Ground state of 4 logarithmic charges on the half-line x > −6 beside 2 fixed charges

4 classical unit charges move on the half-line x > −6, with the pair energy −ln|x − x′|. Each also has the energy U(x) = (1/2)x − (3/2) ln|x + 6| − ln|x|, from a uniform field, a charge 3/2 fixed at −6 and a charge 1 fixed at 0. Find the lowest energy E₀, and how many charges lie on each side of 0.

Bounds, including the cost of any other n, are rounded outwards (lower ones down, upper ones up). Gaps come from the printed bounds.

With the order fixed, and the number n of charges left of 0, every term is convex, so the energy lies above its tangent plane and a stationary point is that sector's minimum. Following Stieltjes, let y = Π(x − x_i). The force on x_i from the other mobile charges is y″/(2y′), and must equal U′ = 1/2 − (3/2)/(x + 6) − 1/x. So (x² + 6x)y″ + (−x² − x + 12)y′ vanishes at all 4 zeros of y, and is a multiple of y. The leading power fixes the factor as −4x + λ, with λ still free.

Moving −4xy to the left leaves a tridiagonal eigenvalue problem for λ:
1 ↦ 4x
x ↦ 3x² − x + 12
x² ↦ 2x³ + 36x
x³ ↦ x⁴ + 3x³ + 72x²
x⁴ ↦ 8x⁴ + 120x³
The leading minors of λ minus this matrix, by the three-term recursion, are
λ
λ² + λ − 48
λ³ + λ² − 156λ
λ⁴ − 2λ³ − 303λ² + 324λ + 6912
λ⁵ − 10λ⁴ − 407λ³ + 2628λ² + 23040λ − 55296

The last has 5 real roots. Each gives a y with a different n, as isolating its zeros in interval arithmetic shows, so every sector is covered. Σx and E use the unrounded zeros.
λ | Σx | zeros | n | E, at least
−17.275 | 25.275 | 1.062, 3.48, 7.35, 13.383 | 0 | −18.5744
−6.765 | 14.765 | −4.549, 1.914, 5.692, 11.707 | 1 | −23.0281
2.073 | 5.927 | −4.941, −3.068, 3.909, 10.026 | 2 | −24.564708
10.761 | −2.761 | −5.153, −3.733, −1.782, 7.907 | 3 | −23.5983
21.206 | −13.206 | −5.314, −4.187, −2.669, −1.036 | 4 | −19.8591
Each sector attains its E, so −24.564708 ≤ E₀ ≤ −24.564707, with n = 2. Any other n costs at least 0.96 more. For n = 2, y ≈ x⁴ − 5.927x³ − 57.25x² + 102.7x + 594.2.

Cluster bounds, for comparison. Averaging over all subsets of m charges, E is 12/(m(m − 1)) times the mean energy of a subset in the weaker field tU, with t = (m − 1)/3. The same equation gives a subset's minimum. The last column is the gap per pair, relative to the unit coupling.
m | t | best positions | minimum | factor | lower bound | gap
2 | 1/3 | −4.464, 7.399 | −4.66224 | 6 | −27.974 | 57%
3 | 2/3 | −4.954, −2.51, 7.8 | −12.62987 | 2 | −25.260 | 12%